9 repelling beads joined by 12 springs

Classical beads a to i move in three dimensions. Each of the springs ab, ah, ai, bc, bh, cd, de, df, ef, ei, fg, gh has the energy r²/2, and each of the 36 pairs of beads adds −ln r, r being their distance. Springs can cross. Enclose the lowest energy E₀.

Bounds are rounded outwards (lower ones down, upper ones up), the best c down, and energies in other dimensions up. Gaps come from the printed bounds.

For any w > 0, −ln r ≥ m(w) − wr²/2 with m = (1 + ln w)/2, and equality at w = 1/r². Giving each pair a weight w leaves Σ m(w) plus a quadratic form in the positions, with the matrix Ω = L − L(w), where L is the springs' graph Laplacian and L(w) that of the weights. So Ω ⪰ 0 proves E₀ ≥ Σ m(w).

Equal weights. The degrees are 3, 3, 2, 3, 3, 3, 2, 3, 2, and det(λ − L) = λ(λ − 1)(λ − 3)(λ − 4)²(λ² − 6λ + 6)². Its lowest nonzero root, 1, must cover the eigenvalue 9w of L(w), so w = 0.1111 (rounded down) and E₀ ≥ −21.56.

Paths. There are 12, 15, 9 pairs at graph distances D = 1, 2, 3. Try w = c/D². By Cauchy–Schwarz a pair's r² is at most D times the sum of r² along a shortest path, so it loads each spring there by c/D, shared equally among such paths. The loads, divided by c, are
ai bc cd ei fg gh: 1 + 3/2 + 3/3 = 3.5
ab ah bh de df ef: 1 + 2/2 + (3/2)/3 = 2.5
Loads up to 1 keep Ω ⪰ 0, so c ≈ 0.2857. The unrounded c gives m ≈ −0.1264, −0.8195, −1.2250 and E₀ ≥ −24.84. Testing Ω directly allows c = 0.409, for −18.38.

Free weights. E is convex in the Gram matrix of the beads, so its minimum in 8 dimensions is easy to find, and its unrounded distances give the best w, here rounded down.
pairs | D | r | w | m
ab ah bh de df ef | 1 | 1.490 | 0.45 | 0.10075
ai bc cd ei fg gh | 1 | 1.944 | 0.264 | −0.16590
ac ag bg bi ce cf ch dg di eg fi hi | 2 | 2.966 | 0.113 | −0.59018
ae bd fh | 2 | 3.229 | 0.0959 | −0.67222
ad af be bf dh eh | 3 | 3.556 | 0.079 | −0.76915
cg ci gi | 3 | 3.367 | 0.0882 | −0.71407
Ω has the diagonal 1.356, 1.356, 0.844, 1.356, 1.356, 1.356, 0.844, 1.356, 0.844, and exact elimination finds only the positive pivots 1.36, 1.13, 0.414, 0.269, 0.960, 0.03, 0.009, 0.004. So E₀ ≥ −16.247. Weights of 14 digits (<0.01 s) give −16.197109, and with the best of 150 descents in 3D,
−16.197109 ≤ E₀ ≤ −16.197108.

Relative to the spring energy, which the virial theorem fixes at 18, the gap is 30% with equal weights, 48% with paths, 12% with the best c and under 0.0001% with free weights. The relaxed optimum spans 3 dimensions (numerically), with Σx² = 15.6, 7.89, 7.89 along its principal axes. The best energies found in 1D (−7.1358) and in 2D (−14.3511) obey the same bound.